An electron in a layer with a Coulomb-like wall potential and an electric field: local-energy bounds

In effective atomic units, H = −½ d²/dz² − 0.5/z − ½z acts in the 1D continuum region 0 < z < 3, with ψ = 0 on both walls. The electric force is 0.5, towards the right wall. Bound E, the second level, from both sides.

Bounds, including intermediate ones, are rounded outwards (lower ones down, upper ones up). Gaps and shortfalls come from the printed numbers.

The term −½z is at least −1.5. Removing the wall at z = 3 lowers every level, to the Coulomb level n = 2, so E ≥ −0.5²/(2·2²) − 1.5 ≥ −1.532. A share 0.24 of the kinetic energy holds −0.5/z above its level n = 1, −0.125/0.24. The other 0.76 sees the empty cavity, whose second level exceeds 2.193, so E ≥ 0.76·2.193 − 0.125/0.24 − 1.5 ≥ −0.3542. The tangent 0.5/z ≤ (3/32)/z² + 2/3 turns the empty cavity's Bessel order 1/2 into 1/4. That function's second positive zero exceeds 5.906, so E ≥ 5.906²/18 − 2/3 − 1.5 ≥ −0.2289.

Put z = 3x and write ψ = f(x). On 0 < x < 1,
  Hf = [−x f″ − (3 + 27x²)f]/(18x).
The boundary conditions are f(0) = 0 and f(1) = 0. Any such f with one simple node and a bounded local energy e = Hf/f is the second eigenfunction of H − e, with eigenvalue 0, so E lies between the extremes of e. The node is put at x = 1/2. For e to stay finite, f needs f″(0) = −3f′(0), f″(1) = 0 and f″(1/2) = 0.

Degree 6 allows:
  f = x(1 − x)(1 − 2x)(6 + 9x − 6x² − 4x³) = 6x − 9x² − 21x³ + 32x⁴ − 8x⁶,
  f′ = 6 − 18x − 63x² + 128x³ − 48x⁵,
  f″ = −18 − 126x + 384x² − 240x⁴,
  18x·Hf = 153x² − 483x³ + 147x⁴ + 807x⁵ − 840x⁶ + 216x⁸,
  e = (51 − 8x − 77x² + 54x³ + 36x⁴)/(36 + 54x − 36x² − 24x³).
Expand both polynomials in x^j(1 − x)^(4 − j):
j | numerator | denominator | ratio
0 | 51 | 36 | 1.42
1 | 196 | 198 | 0.99
2 | 205 | 342 | 0.60
3 | 80 | 210 | 0.38
4 | 56 | 30 | 1.87
The denominators are positive, so f has no other zero and e is a weighted mean of the ratios. Rows 3 and 4 prove 0.38 ≤ E ≤ 1.87. Subdivision sharpens that to 0.69 ≤ E ≤ 1.87, with e least near x = 0.60.

Degree 8 does better:
  f = x(1 − x)(1 − 2x)(10 + 15x + x² − 19x³ − 11x⁴ + 12x⁵) = 10x − 15x² − 24x³ + 8x⁴ + 48x⁵ + 7x⁶ − 58x⁷ + 24x⁸,
  f′ = 10 − 30x − 72x² + 32x³ + 240x⁴ + 42x⁵ − 406x⁶ + 192x⁷,
  f″ = −30 − 144x + 96x² + 960x³ + 210x⁴ − 2436x⁵ + 1344x⁶,
  18x·Hf = 189x² − 294x³ − 579x⁴ + 294x⁵ + 2199x⁶ − 2466x⁷ − 261x⁸ + 1566x⁹ − 648x¹⁰,
  e = (63 + 91x − 46x² − 222x³ + 159x⁴ + 99x⁵ − 108x⁶)/(60 + 90x + 6x² − 114x³ − 66x⁴ + 72x⁵).
Expand both polynomials in x^j(1 − x)^(6 − j):
j | numerator | denominator | ratio
0 | 63 | 60 | 1.050
1 | 469 | 450 | 1.042
2 | 1354 | 1356 | 0.999
3 | 1764 | 2010 | 0.878
4 | 1072 | 1428 | 0.751
5 | 400 | 432 | 0.926
6 | 36 | 48 | 0.750
Rows 6 and 0 prove 0.750 ≤ E ≤ 1.050.

The next level is Δ ≈ 2.67 higher. Polynomials that share a numerical solution's node, near x = 0.5093, are fitted to flatten e about its energy. Checked exactly, they give:
degree | lower | upper | gap/Δ | seconds
8 | 0.894 | 0.945 | 0.019 | 0.01
10 | 0.9183 | 0.9204 | 7.9e-4 | 0.02
12 | 0.91925 | 0.91939 | 5.2e-5 | 0.03
14 | 0.9193128 | 0.9193169 | 1.5e-6 | 0.04
17 | 0.919314795 | 0.919314806 | 4.1e-9 | 0.09

At E ≈ 0.9193 the eigenfunction's series begins x − 1.5x² − 2.01x³ + 0.320x⁴ + 3.64x⁵, and f/10 begins x − 1.5x² − 2.4x³ + 0.8x⁴ + 4.8x⁵. The printed f of degree 8 has ⟨z⟩ ≈ 1.463, against 1.446 for the eigenfunction (both uncertified). Its bounds are 0.11 Δ apart, while its mean energy is only 3.3e-4 Δ below E (from unrounded values). With the node held at 1/2, the fit of degree 17 gives only 0.80 ≤ E ≤ 1.02, a gap of 0.082 Δ. The comparison bounds fall short of the best upper bound by 0.92 Δ (free atom), 0.48 Δ (shared kinetic energy) and 0.43 Δ (inverse-square tangent).

Local-energy bounds on the same level as the outer wall moves:
outer wall's z | lower | upper
2.1 | 3.1960 | 3.1961
2.7 | 1.4467 | 1.4468
3 | 0.9193 | 0.9194
3.9 | −0.0544 | −0.0543
The level crosses zero between z = 3 and 3.9.